Glauber dynamics of a soft Widom–Rowlinson mixture on the breathing kagome lattice

Every site of the breathing kagome lattice (each site has 2 up-triangle bonds and 2 down-triangle bonds) has a particle A or B, or none (0). A configuration's weight has a factor 1/2 per up-triangle bond that joins A to B, 0 per down-triangle bond that joins A to B and 2/3 per particle. At rate 1 each site is redrawn given the rest. Bound the generator's least nonzero decay rate Δ, for all large periodic systems whose sides are multiples of 6 cells.

All bounds and ranges are rounded outwards (lower limits down, upper ones up). The percentage width comes from the printed bounds.

Dobrushin's bound. A one-site difference between two coupled copies heals at rate 1. It spreads to a neighbour no faster than its influence, the total variation by which it changes that neighbour's law. So Δ ≥ 1 − Σ influence. Throughout, outside neighbours are treated as independent, even if shared or adjacent, which only adds cases. A site's law, as one neighbour (the partner) changes, with one row for each value of its odds, up to symmetry:
other neighbours | odds A:0:B without the partner | odds if the partner is A, 0, B | influence
up-triangle bond:
up-triangle A, down-triangle AB | 0:1:0 | 0:1:0, 0:1:0, 0:1:0 | 0
up-triangle 0, down-triangle 00 | 2:3:2 | 2:3:1, 2:3:2, 1:3:2 | 1/6
up-triangle A, down-triangle AA | 2:3:0 | 2:3:0, 2:3:0, 1:3:0 | 3/20
up-triangle A, down-triangle 0B | 0:3:1 | 0:6:1, 0:3:1, 0:3:1 | 3/28
up-triangle A, down-triangle 00 | 2:3:1 | 4:6:1, 2:3:1, 1:3:1 | 9/55
down-triangle bond:
up-triangle A0, down-triangle B | 0:3:1 | 0:1:0, 0:3:1, 0:3:1 | 1/4
up-triangle AB, down-triangle 0 | 1:3:1 | 1:3:0, 1:3:1, 0:3:1 | 1/4
up-triangle 00, down-triangle 0 | 2:3:2 | 2:3:0, 2:3:2, 0:3:2 | 2/5
up-triangle AA, down-triangle A | 2:3:0 | 2:3:0, 2:3:0, 0:1:0 | 2/5
up-triangle A0, down-triangle 0 | 2:3:1 | 2:3:0, 2:3:1, 0:3:1 | 2/5
up-triangle AA, down-triangle B | 0:6:1 | 0:1:0, 0:6:1, 0:6:1 | 1/7
up-triangle AA, down-triangle 0 | 4:6:1 | 2:3:0, 4:6:1, 0:6:1 | 2/5
Here 1 − (2·1/6 + 2·2/5) is −2/15, so it fails.

Pairs. Minus the generator is a sum H of projectors hₓ = 1 − (conditional average over site x), which commute unless adjacent, so H² ≥ H + Σ{h,h′} over bonds. Also {h,h′} ≥ −c(h + h′), with c the two sites' maximal correlation given the rest. The largest distinct values:
bond | their odds without each other | joint weights | c²
up-triangle | 2:3:2, 2:3:2 | [[4,6,2], [6,9,6], [2,6,4]] | 1/36
down-triangle | 2:3:0, 0:3:2 | [[0,2,0], [0,3,2], [0,0,0]] | 4²/(2·5·5·2) = 4/25
So the largest c on each bond equals the largest influence, and this gains nothing on Dobrushin.

The coefficient of h may depend on the other sites, which h leaves alone. An exact check shows {h,h′} + ah + a′h′ ≥ 0 with these a, listed by the site's odds without its partner, for partner A, 0, B (a dash where h vanishes):
down-triangle bond: 2:3:0 → 0.3807, 0.4001, –; 4:6:1 → 0.3961, 0.3706, −0.0291; 2:3:1 → 0.4675, 0.3456, 0.2288; 2:3:2 → 0.5388, 0.3513, 0.5388; 0:6:1 → –, 0.1626, 0.0668; 1:3:0 → 0.2325, 0.2501, –; 1:3:1 → 0.2695, 0.2596, 0.2695; 1:3:2 → 0.2288, 0.3456, 0.4675; 1:6:0 → 0.0668, 0.1626, –; 1:6:4 → −0.0291, 0.3706, 0.3961; 0:3:1 → –, 0.2501, 0.2325; 0:3:2 → –, 0.4001, 0.3807
up-triangle bond: 2:3:0 → 0.0996, 0.0283, 0.4662; 2:3:1 → 0.1271, 0.1157, 0.2382; 2:3:2 → 0.1886, 0.1464, 0.1886; 0:3:1 → 0.431, 0.0504, 0.0097; 0:3:2 → 0.4662, 0.0283, 0.0996; 1:3:0 → 0.0097, 0.0504, 0.431; 1:3:2 → 0.2382, 0.1157, 0.1271
Over its bonds, a site's a add up, in some of the tightest cases, to 0.4001 + 0.4675 + 0.0996 + 0.0283 = 0.9955 amid up-triangle A0, down-triangle A0; 2·0.3456 + 0.1157 + 0.1886 = 0.9955 amid up-triangle A0, down-triangle 00; 2·0.2596 + 0.2382 + 0.2382 = 0.9956 amid up-triangle AB, down-triangle 00; 0.4001 + 0.5388 + 2·0.0283 = 0.9955 amid up-triangle 00, down-triangle A0; 2·0.3513 + 2·0.1464 = 0.9954 amid up-triangle 00, down-triangle 00; 0.5388 + 0.4001 + 2·0.0283 = 0.9955 amid up-triangle 00, down-triangle 0B; 2·0.3456 + 0.1157 + 0.1886 = 0.9955 amid up-triangle 0B, down-triangle 00; 0.4675 + 0.4001 + 0.0283 + 0.0996 = 0.9955 amid up-triangle 0B, down-triangle 0B. The largest possible sum is 0.9956, so Δ ≥ 0.0044.

Clusters. A semidefinite program shares the products in H² among the bonds and the connected sets of k sites, so that each set's Σb{h,h′} + Σah is ≥ 0 for every boundary. Then Δ ≥ 1 − Σa, summed over the sets that contain a site.
k | shapes | boundary cases | Δ ≥ (each a constant) | Δ ≥ (each a depends on the neighbours) | unknowns in the latter | seconds
2 | 2 | 113 | fails (≈ −0.13) | 0.00470 | 51 | 0.07
3 | 3 | 860 | 0.0993 | 0.197 | 206 | 3
Without the positive products of non-neighbours, k = 3 gives 0.195.

Upper bound. Δ ≤ ⟨H²⟩/⟨H⟩ for any test function. Take Σεₓuₓ, with u = 1, 0, −1 on A, 0, B and ε of one sign. With dₓ = hₓuₓ, the ratio is 1 + 2Σ_bonds Re(ε*ε′)⟨dd′⟩/Σ_sites |ε|²⟨d²⟩. Each average lies between its extremes over all boundary conditions of a surrounding patch:
patch | ⟨d²⟩ | ⟨dd′⟩ up-triangle | ⟨dd′⟩ down-triangle | Δ ≤
7 sites (0.02 s) | 0.29 to 0.371 | −0.0424 to −0.0252 | −0.117 to −0.062 | 0.530
10 sites (0.04 s) | 0.293 to 0.339 | −0.0357 to −0.0261 | −0.105 to −0.063 | 0.475
12 sites (0.2 s) | 0.293 to 0.323 | −0.034 to −0.0261 | −0.0971 to −0.0649 | 0.437
Per cell, the last is 1 + (−6·0.0261 − 6·0.0649)/(3·0.323). So 0.197 ≤ Δ ≤ 0.437, a width of 55% of the upper bound.